Two electrons on a sphere around a magnetic monopole, between two solvable couplings

Two electrons on a sphere that is pierced evenly by two flux quanta have H = ½(π₁² + π₂²) + V, with V = 20/r along the chord r, for unit radius. For a radius of 20 bohr the energy is E/400 hartree. The π are kinetic momenta, every Landau level is kept, and there is no Zeeman term. E is the lowest level with total angular momentum 0, whose states are spatially symmetric.

Bounds are rounded outwards (lower ones down, upper ones up), and λ's fraction of the way between the solvable couplings is rounded down. Relative errors come from the printed numbers.

Write the state as f(r) times the free state in the lowest Landau level. On f, H = 1 + K + V, and means ⟨…⟩ have the weight r⁵ on [0, 2]. Here Krᵏ = ¼k(k + 6) rᵏ − k(k + 4) rᵏ⁻². With V = λ/r and ε = E − 1, f = Σcₖrᵏ needs k(k + 4)cₖ = λcₖ₋₁ + [¼(k − 2)(k + 4) − ε]cₖ₋₂, with c₀ = 1.

To end at degree 4 the series needs ε = 10, and then c₁ = (1/5)λ, c₂ = −5/6 + (1/60)λ², c₃ = −(149/1260)λ + (1/1260)λ³, c₄ = 5/32 − (55/8064)λ² + (1/40320)λ⁴ and c₅ = (5449/453600)λ − (379/1814400)λ³ + (1/1814400)λ⁵. The largest zero of c₅, λ² = 379/2 + √(56457/4), λ ≈ 17.5586, gives the nodeless ground state f ≈ 1 + 3.512r + 4.305r² + 2.220r³ + 0.4109r⁴.

To end at degree 5 the series needs ε = 55/4, and then c₁ = (1/5)λ, c₂ = −55/48 + (1/60)λ², c₃ = −(851/5040)λ + (1/1260)λ³, c₄ = 715/2048 − (167/16128)λ² + (1/40320)λ⁴, c₅ = (141103/4147200)λ − (1283/3628800)λ³ + (1/1814400)λ⁵ and c₆ = −715/32768 + (2114971/1741824000)λ² − (463/62208000)λ⁴ + (1/108864000)λ⁶. The largest zero of c₆, λ ≈ 24.3863, gives likewise f ≈ 1 + 4.877r + 8.766r² + 7.392r³ + 2.963r⁴ + 0.4556r⁵.

ε(λ) is concave, being a minimum of linear functions, and λ = 20 lies at least 0.35757 of the way from 17.5586 to 24.3863, so ε ≥ 10 + 0.35757 × 15/4 ≥ 11.3408. The two exact states, used as trial states, give the tangents 10 + 2.4414 × 0.55264 ≤ 11.3493 and 55/4 − 4.3863 × 0.54624 ≤ 11.3541, whose slopes are their means of 1/r.

At λ = 20 itself, take ε = 11.29, the best from a scan, and stop at degree 5, working with exact coefficients and rounding only for display:
f ≈ 1 + 4r + 5.7258r² + 3.6360r³ + 0.96810r⁴ + 0.063433r⁵
(K + V − 11.29)f ≈ 0.01981r⁴ + 0.1560r⁵.
Both are positive, so Barta gives ε ≥ 11.29.
With 11.62 and degree 4:
f ≈ 1 + 4r + 5.6983r² + 3.5470r³ + 0.85995r⁴
(K + V − 11.62)f ≈ −0.07482r³ − 1.393r⁴.
Their signs differ everywhere, so the mean energy is lower and ε ≤ 11.62.

⟨Krᵏ⟩ = 0 and ⟨r⟩ = 12/7 give ⟨r²⟩ = 3, ⟨r³⟩ = 16/3, ⟨r⁴⟩ = 48/5, ⟨r⁵⟩ = 192/11, ⟨r⁶⟩ = 32, ⟨r⁷⟩ = 768/13 and ⟨r⁸⟩ = 768/7, and so on. So Barta's unrounded f has ⟨f²⟩ ≈ 3289.9, mean 11.29 + 0.0560162 and variance 0.000102. The series ends at degree 5 with one change of sign at λ ≈ 13.97, where the second level is therefore at least 55/4, and it rises with λ, so Temple subtracts 0.000102/(55/4 − 11.3460162).

Against the estimate ε ≈ 11.34600012 from 14 powers:
method | ε | relative error
chord | ≥ 11.3408 | 0.046%
series of degree 5 | ≥ 11.29 | 0.49%
Temple | ≥ 11.345973 | 0.00024%
better tangent | ≤ 11.3493 | 0.029%
series of degree 4 | ≤ 11.62 | 2.4%
mean of Barta's f | ≤ 11.346017 | 0.00015%
Hence 12.345973 ≤ E ≤ 12.346017.